Rydberg blockade on an 18-site patch of the square lattice, at detuning Δ = 1.5

18 atoms sit on a square grid of spacing 1 (dots are empty):
  .  1  2  .
  3  4  5  6
  .  7  8  .
  .  9 10  .
  . 11 12  .
 13 14 15 16
  . 17 18  .
A radius of 2.1 blockades 57 pairs. No such pair may be doubly excited. In units of half the Rabi frequency, H = −Σ σˣᵢ − Δk on the allowed configurations, where k counts excited atoms and Δ = 1.5. Bound the lowest energy E₀.

Bounds, including those on Hψ/ψ, ⟨k⟩ and the cliques' levels, are rounded outwards (lower ones down, upper ones up). Widths come from the printed bounds.

Keeping the blockade only inside the cliques {1,3}, {2,4,5,6,8}, {7,9,10,11}, {12,14,15,16,18}, {13,17} enlarges the space, which can only lower the energy. Each clique is then a superatom whose drive grows as √size, with lowest level −(1.5 + √(2.25 + 4×5))/2 > −3.109, −(1.5 + √(2.25 + 4×4))/2 > −2.887 and −(1.5 + √(2.25 + 4×2))/2 > −2.351, so E₀ ≥ −2×3.109 − 2.887 − 2×2.351 = −13.807.

Off-diagonal elements are ≤ 0, so E₀ ≥ min Hψ/ψ for any ψ > 0 (Barta). The N(k) configurations with k excitations leave at most F(k) atoms free to be excited. Take ψ = 0.77ᵏ. Then Hψ/ψ (last column) is lowest for an excited set that leaves the most free:
k | N | such a set | its free atoms | F | −k/0.77 − 1.5k − 0.77F ≥
0 | 1 | {} | {1…18} | 18 | −13.86
1 | 18 | {3} | {2,6,8…18} | 13 | −12.81
2 | 96 | {1,6} | {9…18} | 10 | −13.3
3 | 166 | {1,6,9} | {13,15,16,17,18} | 5 | −12.25
4 | 101 | {1,6,9,13} | {16,18} | 2 | −12.74
5 | 18 | {1,6,9,13,16} | {} | 0 | −14
So this ψ gives E₀ ≥ −14.00. From above, ψ = 1.1ᵏ weights the rows by N×1.21ᵏ ≈ 1, 21.8, 141, 294, 217, 46.7. The unrounded weights give ⟨k⟩ ≥ 3.170, so E₀ ≤ −(1.5 + 2/1.1)⟨k⟩ ≤ −10.51.

Now let ψ be any function of k. Barta gives E₀ ≥ −12.79 if every ratio r(k) = ψ(k+1)/ψ(k) has F(k)r(k) ≤ 12.79 − 1.5k − k/r(k−1). Rounding each down:
  r(0) = 12.79/18 → 0.71
  r(1) = (12.79 − 1.5 − 1/0.71)/13 → 0.76
  r(2) = (12.79 − 3 − 2/0.76)/10 → 0.715
  r(3) = (12.79 − 4.5 − 3/0.715)/5 → 0.818
  r(4) = (12.79 − 6 − 4/0.818)/2 → 0.95
and finally 12.79 − 7.5 − 5/0.95 ≈ 0.027 ≥ 0. This is a tridiagonal eigenproblem with squared off-diagonals (k+1)F(k) = 18, 26, 30, 20, 10. Rayleigh's upper bound replaces F(k) by its mean (k+1)N(k+1)/N(k), giving 18, 2²×96/18 ≈ 21.3, 3²×166/96 ≈ 15.6, 4²×101/166 ≈ 9.73, 5²×18/101 ≈ 4.46.

Or each excited atom brings its own factor:
atoms | neighbours | factor | true occupation ≈
3, 6, 13, 16 | 3: {1,4,5,7} | 0.98 | 0.50
1, 2, 17, 18 | 1: {2,3,4,5,7} | 0.98 | 0.19
9, 10 | 9: {4,7,8,10,11,12,14} | 0.97 | 0.32
4, 5, 14, 15 | 4: {1,2,3,5…9} | 0.28 | 0.005
7, 8, 11, 12 | 7: {1,3,4,5,8,9,10,11} | 0.44 | 0.01
Of the 400 configurations, none is worse than the first of these three:
  {4,10,14} excited, none free: −4.5 − 2/0.28 − 1/0.97 ≥ −12.674
  none excited, all free: −8×0.98 − 4×0.28 − 4×0.44 − 2×0.97 ≥ −12.660
  {3,6,10,14} excited, none free: −6 − 2/0.98 − 1/0.97 − 1/0.28 ≥ −12.644
So E₀ ≥ −12.674, against −14.00 with one factor.

Barta's and Rayleigh's bounds, each optimized separately, with parameters counted after symmetry and widths relative to the 4.0742 that driving provably gains below −7.5:
  ψ(k), from the two tridiagonal eigenvalues (5 parameters): [−12.7840, −10.6826], 52%
  a factor per excited atom (5 parameters): [−12.6270, −11.5317], 27%
  × a function of k (9 parameters): [−12.1374, −11.5398], 15%
  × a factor per free atom (13 parameters): [−11.6470, −11.5729], 1.8%
  × pair factors at distance 2 in the blockade graph (24 parameters): [−11.6030, −11.5740], 0.71%
  eigenvector (all 400 configurations): [−11.5743, −11.5742]

Elsewhere ψ(k) gives [−3.65, −3.38] at Δ = −4, [−8.77, −7.22] at Δ = 0, [−14.45, −12.40] at Δ = 2 and [−100.50, −100.22] at Δ = 20. For large Δ the ends approach −5Δ − 10/Δ and −5Δ − 4.46/Δ.